Testing a local energy checked on a grid for a cosh-type well on the line

(a) A particle on the line has H = −d²/dx² + V with V = (1/2) cosh⁴x (ħ²/2m = 1). E₀ is its lowest energy. The ground state has no node, so work among even states. Put y = sech²x ∈ (0, 1], so that y′ = −2y tanh x, tanh²x = 1 − y and V = 1/(2y²). Let C be the least value of Hξ/ξ at y = 1/3, 2/3 and 1, where ξ > 0 has −ξ′/ξ = (3/(4y) + 3/4) tanh x. Prove or refute the claim E₀ ≥ C.
(b) As in (a), with V = 4 cosh⁴x (which becomes 4/y²) and −ξ′/ξ = (1/y + 5/2) tanh x.
(c) As in (a), with V = 9 cosh⁴x (which becomes 9/y²) and −ξ′/ξ = (2/y + 3) tanh x.

Bounds are rounded outwards (lower ones down, upper ones up), and in the proof C is rounded towards E₀. Gaps and percentages come from the rounded numbers as printed.

(a) The local energy is 1/(2y²) + (3/(2y) − 3/4 + 3y/4) − (9/(16y²) + 9/(16y) − 9/16 − 9y/16) = −1/(16y²) + 15/(16y) − 3/16 + 21y/16, with the values
  y = 1/3: −9/16 + 45/16 − 3/16 + 7/16 = 5/2
  y = 2/3: −9/64 + 45/32 − 3/16 + 7/8 = 125/64
  y = 1: −1/16 + 15/16 − 3/16 + 21/16 = 2
so C = 125/64 < 1.954. But at y = 1/20 it is −25 + 75/4 − 3/16 + 21/320 = −2039/320, which is lower, so Barta's inequality with ξ does not give C.

For real W(x), integrating ‖ψ′ + Wψ‖² by parts gives H = A†A + U, with A = d/dx + W and U = V + W′ − W². As A†A ≥ 0, E₀ ≥ inf U, and a number lies under U if the difference can be written with no negative term. With W = (a/y + b + ky) tanh x, U = (1/2 − a²)/y² + (a² − 2ab + 2a)/y + 2ab − 2ak − b² − a + (2ak + b² − 2bk + b − 2k)y + (2bk − k² + 3k)y² + k²y³, and inf U is largest near a = 0.707, b = 1.05 and k = −0.265. For W = (7/(10y) + 1 − 9y/40) tanh x,
  W′ = 7/(5y) − 7/10 + 29y/20 − 27y²/40 and W² = 49/(100y²) + 91/(100y) − 143/200 − 227y/200 + 801y²/1600 − 81y³/1600
  U = 1/(100y²) + 49/(100y) + 3/200 + 517y/200 − 1881y²/1600 + 81y³/1600
  y²(U − 79/40) = 1/100 + 49y/100 − 49y²/25 + 517y³/200 − 1881y⁴/1600 + 81y⁵/1600 = (1 − y)[(5329/5000)y(y − 50/73)² + y³(37/625 − 81y/1600) + 1/100] ≥ 0
so E₀ ≥ 79/40 = 1.975. That exceeds C, so the claim is true here.

Upper bound. The mean energy of any trial state is at least E₀. The state ψ = (sech x)^a has ⟨yⁿ⁺¹⟩/⟨yⁿ⟩ = 2(a + n)/(2a + 2n + 1), and kinetic energy a²/(2a + 1). So ⟨H⟩ = a²/(2a + 1) + (2a − 1)(2a − 3)/(8(a − 1)(a − 2)), which has a minimum near a = 2.91, and a = 3 gives E₀ ≤ 9/7 + 15/16 = 249/112 < 2.224.

A more flexible state does better. Take ψ = (1 − 2y/3)φ with φ = sech⁴x, so that ψ′/φ = (4y − 4) tanh x. Averaging over the normalized φ², ⟨yⁿ⁺¹⟩/⟨yⁿ⟩ = 2(n + 4)/(2n + 9), so ⟨1/y²⟩ = 35/24, ⟨1/y⟩ = 7/6, ⟨y⟩ = 8/9, ⟨y²⟩ = 80/99 and ⟨y³⟩ = 320/429. Then
  norm = ⟨1 − 4y/3 + 4y²/9⟩ = 1 − 32/27 + 320/891 = 155/891
  kinetic = ⟨16 − 48y + 48y² − 16y³⟩ = 16 − 128/3 + 1280/33 − 5120/429 = 80/429
  potential = ⟨1/(2y²) − 2/(3y) + 2/9⟩ = 35/48 − 7/9 + 2/9 = 25/144
and E₀ ≤ (80/429 + 25/144)/(155/891) = 13347/6448 < 2.070.

So 1.975 ≤ E₀ ≤ 2.070, a gap of 6.3% of the zero-point energy (1.51). Numerically (uncertified) E₀ ≈ 2.0080. On the same scale the lower bound misses it by 2.2%, and the upper bounds 2.224 and 2.070 by 14% and 4.1%. C ≈ 1.9531 lies below the numerical E₀ by 3.6% of that scale.

(b) The local energy is 4/y² + (2/y − 1 + 5y/2) − (1/y² + 4/y + 5/4 − 25y/4) = 3/y² − 2/y − 9/4 + 35y/4, with the values
  y = 1/3: 27 − 6 − 9/4 + 35/12 = 65/3
  y = 2/3: 27/4 − 3 − 9/4 + 35/6 = 22/3
  y = 1: 3 − 2 − 9/4 + 35/4 = 15/2
so C = 22/3 < 7.334. But at y = 3/4 it is 16/3 − 8/3 − 9/4 + 105/16 = 335/48, which is lower, so Barta's inequality with ξ does not give C.

With W = (a/y + b + ky) tanh x, U = (4 − a²)/y² + (a² − 2ab + 2a)/y + 2ab − 2ak − b² − a + (2ak + b² − 2bk + b − 2k)y + (2bk − k² + 3k)y² + k²y³, and inf U is largest near a = 2.00, b = 1.73 and k = −0.337. For W = (2/y + 7/4 − 3y/8) tanh x,
  W′ = 4/y − 2 + 5y/2 − 9y²/8 and W² = 4/y² + 3/y − 87/16 − 23y/8 + 93y²/64 − 9y³/64
  U = 1/y + 55/16 + 43y/8 − 165y²/64 + 9y³/64
  y(U − 59/8) = 1 − 63y/16 + 43y²/8 − 165y³/64 + 9y⁴/64 = (1 − y)[(2209/1024)(y − 32/47)² + y²(287/1024 − 9y/64)] ≥ 0
so E₀ ≥ 59/8 = 7.375. That exceeds C, so the claim is true here.

Upper bound. The state ψ = (sech x)^a has ⟨yⁿ⁺¹⟩/⟨yⁿ⟩ = 2(a + n)/(2a + 2n + 1), and kinetic energy a²/(2a + 1). So ⟨H⟩ = a²/(2a + 1) + (2a − 1)(2a − 3)/((a − 1)(a − 2)), which has a minimum near a = 4.67, and a = 5 gives E₀ ≤ 25/11 + 21/4 = 331/44 < 7.523.

A more flexible state does better. Take ψ = (1 − 2y/3)φ with φ = (sech x)^(13/2), so that ψ′/φ = (17y/3 − 13/2) tanh x. Averaging over the normalized φ², ⟨yⁿ⁺¹⟩/⟨yⁿ⟩ = (2n + 13)/(2(n + 7)), so ⟨1/y²⟩ = 40/33, ⟨1/y⟩ = 12/11, ⟨y⟩ = 13/14, ⟨y²⟩ = 195/224 and ⟨y³⟩ = 1105/1344. Then
  norm = ⟨1 − 4y/3 + 4y²/9⟩ = 1 − 26/21 + 65/168 = 25/168
  kinetic = ⟨169/4 − 1391y/12 + 952y²/9 − 289y³/9⟩ = 169/4 − 18083/168 + 1105/12 − 319345/12096 = 3575/12096
  potential = ⟨4/y² − 16/(3y) + 16/9⟩ = 160/33 − 64/11 + 16/9 = 80/99
and E₀ ≤ (3575/12096 + 80/99)/(25/168) = 29369/3960 < 7.417.

So 7.375 ≤ E₀ ≤ 7.417, a gap of 1.2% of the zero-point energy (3.40). Numerically (uncertified) E₀ ≈ 7.3969. On the same scale the lower bound misses it by 0.64%, and the upper bounds 7.523 and 7.417 by 3.7% and 0.59%. C ≈ 7.3333 lies below the numerical E₀ by 1.9% of that scale.

(c) The local energy is 9/y² + (4/y − 2 + 3y) − (4/y² + 8/y − 3 − 9y) = 5/y² − 4/y + 1 + 12y, with the values
  y = 1/3: 45 − 12 + 1 + 4 = 38
  y = 2/3: 45/4 − 6 + 1 + 8 = 57/4
  y = 1: 5 − 4 + 1 + 12 = 14
so C = 14. But at y = 3/4 it is 80/9 − 16/3 + 1 + 9 = 122/9, which is lower, so Barta's inequality with ξ does not give C.

The state ψ = (sech x)^a has ⟨yⁿ⁺¹⟩/⟨yⁿ⟩ = 2(a + n)/(2a + 2n + 1), and kinetic energy a²/(2a + 1). So ⟨H⟩ = a²/(2a + 1) + 9(2a − 1)(2a − 3)/(4(a − 1)(a − 2)), which has a minimum near a = 6.06, and a = 6 gives E₀ ≤ 36/13 + 891/80 = 14463/1040 < 13.907. That is less than C, so the claim is false.

A valid lower bound. With W = (a/y + b) tanh x, U = (9 − a²)/y² + (a² − 2ab + 2a)/y + 2ab − b² − a + (b² + b)y, and inf U is largest near a = 3.00 and b = 1.80. For W = (3/y + 9/5) tanh x,
  W′ = 6/y − 3 + 9y/5 and W² = 9/y² + 9/(5y) − 189/25 − 81y/25
  U = 21/(5y) + 114/25 + 126y/25
  y(U − 344/25) = 21/5 − 46y/5 + 126y²/25 = (126/25)(y − 115/126)² + 1/630 ≥ 0
so E₀ ≥ 344/25 = 13.76.

So 13.760 ≤ E₀ ≤ 13.907, a gap of 3.0% of the zero-point energy (4.83). Numerically (uncertified) E₀ ≈ 13.8271. On the same scale the lower bound misses it by 1.4%, and the upper by 1.7%. C = 14 lies above the numerical E₀ by 3.6% of that scale.